Weighted clusters for the spin-1/2 ring-exchange model on the centred pyrochlore lattice, J = (1, 0.6), K = 0.3

Spins 1/2 sit on the infinite centred pyrochlore lattice (an extra site inside every tetrahedron). Its 3D cell has six sites (A1 to A4, B1, B2), and A2(0,1,0) is A2 shifted by (0,1,0) cells. Each cell's 20 bonds form two symmetry classes:
class 1, J₁ = 1: A1–A2, A1–A2(0,1,0), A1–A3, A1–A3(1,0,0), A1–A4, A1–A4(0,0,−1), A2–A3, A2–A3(1,−1,0), A2–A4, A2–A4(0,−1,−1), A3–A4, A3–A4(−1,0,−1) (making a connected net)
class 2, J₂ = 0.6: A1–B1, A1–B2, A2–B1(0,−1,0), A2–B2, A3–B1(−1,0,0), A3–B2, A4–B1(0,0,1), A4–B2 (spokes, making a connected net)
H = Σ J Sᵢ·Sⱼ + K Σ R counts each bond once, with K = 0.3 and ħ = 1. Each cell has a term R on the rings A1–A2–A3–A4, A1–A2–A4–A3, A1–A2(0,1,0)–A3(1,0,0)–A4(0,0,−1), A1–A2(0,1,0)–A4(0,0,−1)–A3(1,0,0), A1–A3–A2–A4 and A1–A3(1,0,0)–A2(0,1,0)–A4(0,0,−1). It is the cyclic permutation of the four spins plus its inverse. Bound the ground-state energy per site, e.

Bounds are rounded outwards (lower ones down, upper ones up). Gaps and percentages come from the printed numbers.

Let c₁, c₂ be the means of ⟨S·S⟩ over each class and r that of ⟨R⟩ over the rings. Then e = 2c₁ + 0.8 c₂ + 0.3 r. One bond has S·S = −3/4, 1/4 at total spin 0, 1, with levels −0.75, 0.25 in class 1; −0.45, 0.15 in class 2. R lies between −2 and 2. Term by term, e ≥ −2 × 0.75 − (4/3) × 0.45 − 0.6 = −2.7000.

Any state bounds e from above. These repeat a unit along the given cell vectors, perhaps with commuting or disjoint gates on top, so that interval arithmetic can evaluate them on the infinite lattice.
optimized unit | repeated by | e ≤
six unentangled spins | (1,0,0) (0,1,0) (0,0,1) | −0.2429
one 16-site and one 8-site cluster | (1,1,1) (1,−1,1) (1,−1,−1) | −0.3811
one 16-site and one 8-site cluster joined by three 4-site and one 3-site gate | (1,0,0) (1,−1,1) (0,2,2) | −0.4528

For Anderson's cluster bound, spread one cell's total couplings, 12 for c₁, 4.8 for c₂ and 1.8 for r, over the matching terms in a cluster, to make an operator W. Averaged over its symmetry copies, ⟨W⟩ = 6e in the ground state, so e ≥ λ/6 for its lowest eigenvalue λ. The weights can be tuned, and other terms added with weights that cancel over equivalent places, since neither changes that average. These are six of 48 clusters tried with tuned weights, each the best trade-off of bound and simplicity in its size range, except III, picked as a weaker contrast:
I, B1 with its four neighbours: B1, A1, A2(0,1,0), A3(1,0,0), A4(0,0,−1)
II, A1 with its eight neighbours: A1, B1, B2, A2, A3, A4, A2(0,1,0), A3(1,0,0), A4(0,0,−1)
III, B1 with its four neighbours and four further sites: B1, A1, A2(0,1,0), A3(1,0,0), A4(0,0,−1), B2, B2(1,0,0), B2(0,1,0), B2(0,0,−1)
IV, A1 with its eight neighbours and one further site: A1, B1, A2(0,1,0), A3(1,0,0), A4(0,0,−1), B2, A2, A3, A4, B1(0,−1,0)
V, a triangle with its ten neighbours: A1, A2, B2, A3, A4, B1, B1(0,−1,0), A1(0,−1,0), A2(0,1,0), A3(1,0,0), A4(0,0,−1), A3(1,−1,0), A4(0,−1,−1)
VI, a triangle with its ten neighbours and two further sites: A1, A2, B2, A3, A4, B1, B1(0,−1,0), A1(0,−1,0), A2(0,1,0), B1(−1,0,0), B1(0,0,1), A3(1,0,0), A4(0,0,−1), A3(1,−1,0), A4(0,−1,−1)

The table has certified lower bounds on e, with the number of free weights in brackets. The gap is from a row's best bound to the best trial state's energy, relative to 0.5278, that state's depth below the infinite-temperature energy 0.075.
cluster | sites | bonds by class | equal weights | tuned weights | added pair terms | added four-site terms | gap | seconds
I | 5 | 6+4 | −0.5667 | none free | none free | none free | 22% | <0.1
II | 9 | 12+8 | −0.5640 | −0.5366 (2) | none free | −0.5351 (4) | 16% | 0.2
III | 9 | 6+8 | −0.6709 | −0.5667 (1) | none free | none free | 22% | 0.3
IV | 10 | 12+9 | −0.6022 | −0.5366 (14) | −0.5364 (23) | −0.5332 (211) | 15% | 4
V | 13 | 18+12 | −0.5623 | −0.5301 (11) | −0.5294 (17) | not run | 15% | 3
VI | 15 | 18+14 | −0.5931 | −0.5300 (12) | −0.5283 (26) | not run | 14% | 31
On VI, tuned weights close 45% of the gap from −0.5931 and added pair terms 1.2%.

Number the sites of V from 1 to 13. Each row's terms share its weight evenly.
for | terms | equal weight | mean in a ground state of that W | tuned weight
c₁ | 1–2 | 2/3 | 0.197 | 1.371
c₁ | 1–4, 1–5, 2–4, 2–5 | 8/3 | 0.000 | 3.86
c₁ | 1–9, 2–8 | 4/3 | 0.086 | 1.431
c₁ | 1–10, 1–11, 2–12, 2–13 | 8/3 | 0.051 | 2.863
c₁ | 4–5 | 2/3 | −0.750 | 0.555
c₁ | 8–12, 8–13, 9–10, 9–11 | 8/3 | −0.204 | 1.28
c₁ | 10–11, 12–13 | 4/3 | −0.341 | 0.64
c₂ | 1–3, 2–3 | 0.8 | −0.471 | 1.756
c₂ | 1–6, 2–7 | 0.8 | −0.306 | 1.202
c₂ | 3–4, 3–5 | 0.8 | 0.000 | 0.875
c₂ | 6–9, 7–8 | 0.8 | −0.287 | 0.322
c₂ | 6–10, 6–11, 7–12, 7–13 | 1.6 | −0.172 | 0.645
r | 1–2–4–5, 1–2–5–4, 1–4–2–5 | 0.6 | −0.631 | 0.67
r | 1–9–10–11, 1–9–11–10, 1–10–9–11, 8–2–12–13, 8–2–13–12, 8–12–2–13 | 1.2 | −0.626 | 1.13
Equal weights let c₁ be −0.750 on 4–5 but 0.197 on the equivalent 1–2. Tuning gives these two terms the weights 0.56 and 1.4, and both means become −0.111 in a mixture of the tuned W's lowest states. For total Sᶻ = 1/2, 3/2, 5/2, 7/2, 9/2, W's lowest levels are −3.1808, −3.1808, −3.1808, −3.0758, −2.8847, and no other sector goes below the least of them. With these rounded weights, interval Cholesky factorization proves W ≥ −3.1809, so e ≥ −0.5302. The table's −0.5301 comes from a separate certificate, with the weights tuned to seven decimals.

That optimum still tells apart operators that the lattice makes equivalent. Added terms equalize the set below, the best of up to four tried, using three of the six further free weights.
added terms | mean beforehand | weight
S·S on 1–7, 2–6 | 0.061 | 0.051
S·S on 3–8, 3–9 | 0.035 | 0.005
S·S on 3–10, 3–11, 3–12, 3–13 | 0.032 | 0.01
S·S on 4–6, 4–7, 5–6, 5–7 | −0.008 | −0.066
The 14 earlier weights are now 1.392, 3.843, 1.413, 2.826, 0.563, 1.309, 0.654, 1.65, 1.228, 0.772, 0.383, 0.767, 0.815, 0.985. With this rounding, W ≥ −3.1780, so e ≥ −0.5297, a gain of 0.0005. The table's −0.5294 comes from a separate certificate, with all 17 free weights tuned to seven decimals.

The best lower bound is the table's entry for VI with added pair terms, whose certificate isn't printed. So −0.5283 ≤ e ≤ −0.4528, which is 0.2099 to 0.2854 below the unentangled state's −0.2429.
uncertified mean | optimum of cluster VI | best trial state | difference × coefficient in e
c₁ | −0.1142 | −0.1051 | 0.0182
c₂ | −0.1763 | −0.1294 | 0.0375
r | −0.5291 | −0.4636 | 0.0197
The last column adds up to 0.0754, which differs from cluster VI's gap of 0.0755 owing to rounding.

Retuning cluster V, without added terms, at other values of K gives these bounds, beside its uncertified means:
K | e ≥ | c₁ | c₂ | r
−0.3 | −0.4035 | −0.04 | −0.17 | 0.66
−0.1 | −0.3857 | −0.17 | −0.07 | −0.17
0.1 | −0.4376 | −0.16 | −0.11 | −0.35
0.5 | −0.6444 | −0.10 | −0.19 | −0.59
0.7 | −0.7646 | −0.10 | −0.18 | −0.61
1.1 | −1.0125 | −0.09 | −0.17 | −0.63
Used as a trial state at another K, the original ground state has energy e + (r)(K − 0.3), which can't be below that row's bound. Since e ≤ −0.4528, K = 1.1 gives r ≥ (−1.0125 + 0.4528)/0.8 ≥ −0.700 and K = −0.1 gives r ≤ (−0.3857 + 0.4528)/(−0.4) ≤ −0.167.